Periodic minorants for the fluxonium potential 0.125φ² + 2 cos φ − 0.2 cos 2φ

A Josephson junction shunted by an inductor, at half a flux quantum, has H = 4n² + V in units of its charging energy, with V = 0.125φ² + 2 cos φ − 0.2 cos 2φ. Here n = −i d/dφ, and φ runs over the whole line. Bound the two lowest levels, E₀ and E₁.

Bounds, including those on π² and E₁ − E₀, are rounded outwards (lower ones down, upper ones up). Gaps come from the printed numbers.

Replacing the cosines by −2.2 leaves an oscillator of frequency √2, so E₀ ≥ −1.50 and E₁ ≥ −0.08. To do better, take a whole number M, put z = cos(φ/M), and keep the first J of the positive terms in φ² = M²[2(1 − z) + (1/3)(1 − z)² + (4/45)(1 − z)³ + …], for |φ| ≤ πM. Neumann cuts at ±πM only lower the levels, so in each parity the lesser of the inner level and the least V outside is a lower bound. With M = 3, V > 8.825 outside, as π² > 9.8, and J = 1 gives V ≥ −6.4z⁶ + 9.6z⁴ + 8z³ − 3.6z² − 8.25z + 2.45 inside. The inner problem's lowest even and odd states ψ have the sign of a factor G, so μₜ = ∫zᵗGψ dφ are moments of a positive measure (Handy and Bessis). Write (H − E)Gh(z) = GR, with primes for d/dz. Then ∫GRψ dφ = 0 is their recursion.
For E₀, with G = 1 and μ₀ = 1:
  R = ((4/9)z² − 4/9)h″ + (4/9)zh′ + (−6.4z⁶ + 9.6z⁴ + 8z³ − 3.6z² − 8.25z + 2.45 − E)h
  −6.4μₜ₊₆ + 9.6μₜ₊₄ + 8μₜ₊₃ − 3.6μₜ₊₂ − 8.25μₜ₊₁ + [(1/180)(80t² + 441) − E]μₜ − (4/9)t(t − 1)μₜ₋₂ = 0
  μ₆ = (49 − 20E − 165μ₁ − 72μ₂ + 160μ₃ + 192μ₄)/128
  μ₇ = (521μ₁ − 180Eμ₁ − 1485μ₂ − 648μ₃ + 1440μ₄ + 1728μ₅)/1152
  μ₈ = (1003 − 540E − 4455μ₁ − 422μ₂ − 360Eμ₂ + 1350μ₃ + 3888μ₄ + 2880μ₅)/2304
At E = 0.5,
  h = −z⁸ + 10z⁷ + 13z⁶ − 17z⁵ − 31z⁴ − 8z³ + 18.34z² + 21.46z + 8.414
  h′ = −8z⁷ + 70z⁶ + 78z⁵ − 85z⁴ − 124z³ − 24z² + 36.68z + 21.46
  h″ = −56z⁶ + 420z⁵ + 390z⁴ − 340z³ − 372z² − 48z + 36.68
  R = 6.4z¹⁴ − 64z¹³ − 92.8z¹² + 196.8z¹¹ + 406.8z¹⁰ − 35.75z⁹ − (3198017/4500)z⁸ − (1219123/4500)z⁷ + (3196706/5625)z⁶ + (257153/1125)z⁵ − (4540441/22500)z⁴ − (519641/9000)z³ + (593221/22500)z² + (59447/18000)z + 9457/90000
R is positive for −1 < z < 1, with minimum 0.0054 at z ≈ 0.528. As h > 0 too, the local energy E + R/h exceeds E, and E₀ > 0.5 (Barta).
For E₁, with G = sin(φ/6) and μ₀ = 1:
  R = ((4/9)z² − 4/9)h″ + ((8/9)z + 4/9)h′ + (−6.4z⁶ + 9.6z⁴ + 8z³ − 3.6z² − 8.25z + 461/180 − E)h
  −6.4μₜ₊₆ + 9.6μₜ₊₄ + 8μₜ₊₃ − 3.6μₜ₊₂ − 8.25μₜ₊₁ + [(1/180)(80t² + 80t + 461) − E]μₜ + (4/9)tμₜ₋₁ − (4/9)t(t − 1)μₜ₋₂ = 0
  μ₆ = (461 − 180E − 1485μ₁ − 648μ₂ + 1440μ₃ + 1728μ₄)/1152
  μ₇ = (80 + 621μ₁ − 180Eμ₁ − 1485μ₂ − 648μ₃ + 1440μ₄ + 1728μ₅)/1152
  μ₈ = (1063 − 540E − 4135μ₁ − 62μ₂ − 360Eμ₂ + 1350μ₃ + 3888μ₄ + 2880μ₅)/2304
At E = 0.91,
  h = z⁸ + 2z⁷ − 0.7z⁶ − 4.5z⁵ − 3.5z⁴ + 1.1z³ + 4.52z² + 3.98z + 1.37
  h′ = 8z⁷ + 14z⁶ − 4.2z⁵ − 22.5z⁴ − 14z³ + 3.3z² + 9.04z + 3.98
  h″ = 56z⁶ + 84z⁵ − 21z⁴ − 90z³ − 42z² + 6.6z + 9.04
  R = −6.4z¹⁴ − 12.8z¹³ + 14.08z¹² + 56z¹¹ + 28.08z¹⁰ − 71.29z⁹ − (88714/1125)z⁸ + (321287/9000)z⁷ + (542339/9000)z⁶ − 7.347z⁵ − (10747/600)z⁴ + (301/375)z³ + (84721/45000)z² − (9797/90000)z + 197/15000
R is positive for −1 < z < 1, with minimum 0.0097 at z ≈ 0.490. Also h > 0, so E₁ > 0.91.

The table has the best bounds found for other M and J too, each with an exactly checked h. Diagonalization guides the choice of M, E and the highest moment, and the times leave out the lower orders run first. The gap is from E₀'s lower bound to its best upper bound, which is given below, relative to E₁ − E₀ ≈ 0.426.

M | J | highest moment in either parity | E₀ ≥ | E₁ ≥ | gap | seconds
3 | 1 | 20 | 0.552 | 0.93 | 0.21 | 0.4
3 | 2 | 20 | 0.624 | 1.039 | 0.041 | 0.4
4 | 1 | 24 | 0.591 | 0.991 | 0.12 | 0.6
4 | 3 | 32 | 0.6405 | 1.0660 | 0.0025 | 1
5 | 4 | 40 | 0.641527 | 1.067680 | 1.0×10⁻⁴ | 3
6 | 8 | 48 | 0.64157068 | 1.06775740 | 3.8×10⁻⁷ | 6

For M = 4 and J = 3 the potential is (−1152z⁸ + 2304z⁶ − 720z⁴ − 8z³ − 378z² − 264z + 299)/45. Moments up to z⁸, z¹², z¹⁶, z²⁰, z²⁴ and z³² give E₀ ≥ −1.1, 0.18, 0.589, 0.6368, 0.6403 and 0.6405.

From above, a Gaussian of variance v, and φ times it, have the energies
  1/v + 0.125v + 2 exp(−0.5v) − 0.2 exp(−2v)
  3/v + 0.375v + 2(1 − v) exp(−0.5v) − 0.2(1 − 4v) exp(−2v)

oscillator states of each parity | v | E₀ ≤ | E₁ ≤
1 | 6 | 1.02 | 2.26
4 | 1.4 | 0.6431 | 1.0710
12 | 1.4 | 0.64157089 | 1.06775756
45 | 1 | 0.64157084 | 1.06775751

So the best bounds put the transition energy E₁ − E₀ in [0.42618656, 0.42618683].